Free energy of the attractive lattice gas on the edge-decorated triangular lattice

The infinite edge-decorated triangular lattice has sites A, B, C and D in each cell (x,y). The bonds are A–B, A–B(−1,0), B–C, B–C(1,−1), B–D, B–D(0,−1) and their translates, where a bare letter means cell 0. Each site holds n = 0 or 1 particles. The Boltzmann weight has a factor 3^(nᵢnⱼ) for each bond and (1/8)^nᵢ for each site. Z sums these weights on a box of N sites with free boundaries. Bound p = lim (ln Z)/N, which is −βf per site.

Bounds are rounded outwards (lower ones down, upper ones up), and the gaps between them come from the printed numbers.

Give the states 0, 1 independent probabilities (4/5, 1/5) on A, C and D; (2/3, 1/3) on B. By Gibbs–Bogoliubov, p is at least any state's entropy plus its mean log weight, here 0.5344 + (1/10) ln 3 + (7/30) ln(1/8), so p ≥ 0.1590.

Order the sites by y, then x, then letter, and write the weight as a product of one factor W per site, which depends on that site and on a few earlier ones, its shield. Summing over the last site turns its W into a number R(shield), and so on backwards, so each site multiplies Z by between min R and max R. Moving a positive factor from some sites in one W to their translates in another leaves p unchanged, and can make R more even. Each site is numbered 0, and its shield 1, 2, … is the first k of its list, but always includes those before the semicolon, with which it interacts.
A: B(−1,0); C(1,−1), D(0,−1), D(−1,0), C(2,−1), D(1,−1), C(3,−1), D(2,−1), C(−1,0)
B: A, C(1,−1), D(0,−1); D(−1,0), C(2,−1), D(1,−1), C(3,−1), D(2,−1), C(−1,0)
C: B; D(−1,0), C(−1,0), D(−2,0), C(2,−1), D(1,−1), C(−2,0), D(−3,0), C(3,−1)
D: B; C, D(−1,0), C(2,−1), D(1,−1), C(3,−1), D(2,−1), C(−1,0), D(−2,0)

With nothing moved, only the sites that interact with site 0 matter.
A: W = 3^(n₀n₁) · (1/8)^n₀, so R(0) = 1 + 1/8 = 9/8, R(1) = 1 + 3/8 = 11/8.
B: W = 3^(n₀n₁ + n₀n₂ + n₀n₃) · (1/8)^n₀, so R(000) = 1 + 1/8 = 9/8, R(001) = R(010) = R(100) = 1 + 3/8 = 11/8, R(011) = R(101) = R(110) = 1 + 9/8 = 17/8, R(111) = 1 + 27/8 = 35/8.
C: W = 3^(n₀n₁) · (1/8)^n₀, so R(0) = 1 + 1/8 = 9/8, R(1) = 1 + 3/8 = 11/8.
D: W = 3^(n₀n₁) · (1/8)^n₀, so R(0) = 1 + 1/8 = 9/8, R(1) = 1 + 3/8 = 11/8.
Hence 9/8 × 9/8 × 9/8 × 9/8 ≤ e^(4p) ≤ 11/8 × 35/8 × 11/8 × 11/8, and 0.117 ≤ p ≤ 0.608.

At k = 1, move factors from 1 of A to 0 of B; 1 of B to 0 of A; 2 of B to 0 of C; 3 of B to 0 of D; 1 of C to 0 of B and 1 of D to 0 of B.
A: W = 3^(n₀n₁) · (1/8)^n₀ · (5/7)^n₁ · 2^n₀, and R = 1 + 1/4 = 5/4 always.
B: W = 3^(n₀n₁ + n₀n₂ + n₀n₃) · (1/8)^n₀ · (7/5)^(3n₀) · (1/2)^(n₁ + n₂ + n₃), so R(000) = 1 + 0.343 = 1.343, R(001) = R(010) = R(100) = 0.500 + 0.515 = 1.015, R(011) = R(101) = R(110) = 0.250 + 0.772 = 1.022, R(111) = 0.125 + 1.158 = 1.283.
C: W = 3^(n₀n₁) · (1/8)^n₀ · 2^n₀ · (5/7)^n₁, and R = 1 + 1/4 = 5/4 always.
D: W = 3^(n₀n₁) · (1/8)^n₀ · 2^n₀ · (5/7)^n₁, and R = 1 + 1/4 = 5/4 always.
Hence, rounding outwards, 5/4 × 1.014 × 5/4 × 5/4 ≤ e^(4p) ≤ 5/4 × 1.343 × 5/4 × 5/4, and 0.170 ≤ p ≤ 0.242.

Next, arbitrary moved factors are optimized for each side separately, the lower one by a local search. The upper bound is then the Markov entropy decomposition, which replaces the entropy per site by that of a site given its shield. Gaps are relative to Δ = p − 0.0654, the gain over uniformly random states, which is 0.134 at the midpoint of the best bounds.
k | shield states | p ≥ | p ≤ | gap/Δ | time
1 | 14 | 0.184 | 0.238 | 40% | 0.1 s
2 | 20 | 0.190 | 0.217 | 20% | 0.1 s
3 | 32 | 0.193 | 0.206 | 9.7% | 0.1 s
4 | 64 | 0.1950 | 0.2038 | 6.6% | 0.1 s
5 | 128 | 0.1967 | 0.2018 | 3.8% | 0.2 s
6 | 256 | 0.19853 | 0.19948 | 0.71% | 0.3 s
7 | 512 | 0.19862 | 0.19939 | 0.57% | 0.4 s
8 | 1,024 | 0.19871 | 0.19927 | 0.42% | 1 s
9 | 2,048 | 0.19882 | 0.19913 | 0.23% | 7 s

The Bethe approximation, 0.19885, is not excluded by the bounds. At k = 7, the upper bound is 0.608 with nothing moved, 0.2377 with one-site factors, 0.20000 with pairs, 0.19945 with triples and 0.19939 with four-site factors, as with all factors.

The local distribution that attains the k = 9 upper bound has, uncertified, ⟨nᵢnⱼ⟩ = 0.173 and ⟨nᵢ⟩ = 0.313, against 0.067 and 0.233 in the product state. With the weight (1/8)^(nᵢ) changed to w^(nᵢ), w = 5/42 gives p ≤ 0.18452 and w = 21/160 gives p ≤ 0.21512. As p is convex in ln w, with slope ⟨nᵢ⟩, chords to p ≥ 0.19882 prove 0.293 ≤ ⟨nᵢ⟩ ≤ 0.335, averaged over sites.